The transverse-field Ising model on an open chain of 16, at Γ = 3

With Pauli matrices on 16 sites, H = C − Γ Σ Xᵢ and C = Σ J ZᵢZⱼ over 15 bonds:
J = 2 on 1–2, 4–5, 5–6, 11–12, 12–13, 15–16
J = 1 on 2–3, 3–4, 6–7, 7–8, 9–10, 10–11, 13–14, 14–15
J = −1 on 8–9
Bound the lowest energy E₀.

Bounds are rounded outwards (lower ones down, upper ones up), and the values g(b) are rounded down before they are summed. Errors come from the printed bounds.

C is least, −21, in 2 configurations, such as {2,4,6,8,9,11,13,15} down. So −21 − 16×3 = −69 ≤ E₀ ≤ −48, the energy with every X = 1. Give each site half of its bonds' energy, of size at most ½Σ|J|. Xᵢ anticommutes with that, so E₀ ≥ −8×√(3² + 1²) − 6×√(3² + 1.5²) − 2×√(3² + 2²) ≥ −52.634.

No off-diagonal element is positive, so E₀ ≥ min Hψ/ψ over configurations, for any ψ > 0 (Barta). Take ψ = r^(C/2) with r = 0.8515. If flipping site i raises C by 2bᵢ, then Hψ/ψ = Σ g(bᵢ) with g(b) = −b/2 − 3×0.8515ᵇ, which is at least −3.578 at b = 4, −3.353 at 3, −3.176 at 2, −3.055 at 1, −3 at 0, −3.024 at −1, −3.138 at −2, −3.36 at −3, −3.707 at −4. The worst configuration at 8 of the 22 values of C:
C | configurations | down spins of the worst | Hψ/ψ
−21 | 2 | {2,4,6,8,9,11,13,15} | 2g(4) + 6g(3) + 8g(2) ≥ −52.682
−19 | 18 | {1,3,5,7,11,13,15} | 2g(4) + 6g(3) + 6g(2) + 2g(0) ≥ −52.33
−17 | 84 | {1,3,5,7,10,12,14} | 2g(4) + 5g(3) + 7g(2) + g(−1) + g(−2) ≥ −52.315
−7 | 4464 | {1,3,5,7,15} | g(4) + 4g(3) + 5g(2) + 2g(0) + g(−2) + 2g(−3) + g(−4) ≥ −52.435
−3 | 7844 | {2,4,6,8,9} | g(4) + 3g(3) + 5g(2) + g(0) + 2g(−2) + 3g(−3) + g(−4) ≥ −52.58
1 | 8760 | {2,4,6,8} | g(4) + 3g(3) + 3g(2) + g(0) + 4g(−2) + 3g(−3) + g(−4) ≥ −52.504
7 | 4464 | {2,4…8,15} | 2g(3) + 3g(2) + g(0) + g(−1) + 4g(−2) + 3g(−3) + 2g(−4) ≥ −52.304
21 | 2 | {1…8} | 8g(−2) + 6g(−3) + 2g(−4) ≥ −52.678
The other 14 values of C give at least −52.571, so Barta's bound is E₀ ≥ −52.682.

The eigenvector certifies −50.76005 ≤ E₀ ≤ −50.76004. It has mean X ≈ 0.94, and weight ≈ 0.00094 on the 2 minima of C. Optimized Barta and Rayleigh bounds, with sizes counted after symmetry, and errors from that upper end relative to the 2.76004 that it gains below −48:
  log ψ ∝ C (1 parameter, 0.1 s): −52.669 (69%) and −50.725 (1.3%)
  a weight per bond (8 parameters, 0.2 s): −52.562 (65%) and −50.725 (1.3%)
  + ZᵢZⱼ at distance 2 (15 parameters, 0.5 s): −51.113 (13%) and −50.7585 (0.056%)
  + all ZᵢZⱼ (64 parameters, 11 s): −50.822 (2.2%) and −50.7599 (<0.01%)
  + any function of each bᵢ (64 parameters, 4 s): −50.822 (2.2%) and −50.7599 (<0.01%)
Minimizing ⟨H⟩ subject only to ⟨O†O⟩ ≥ 0 needs no enumeration. It gives −50.832 (2.6%; 200 moments) with O spanned by 1 and single Paulis, −50.832 (2.6%; 354 moments) with bond ZZ too and −50.7605 (0.017%; 1873 moments, 3 s) with all bond strings.

The two simple lower bounds at other fields, each retuned:
Γ | anticommutation ≥ | r | Barta ≥ | E₀ ≤
0.25 | −21.41 | 0.45 | −21.57 | −21.20
1 | −26.61 | 0.67 | −26.80 | −24.47
10 | −161.47 | 0.9514 | −161.47 | −160.82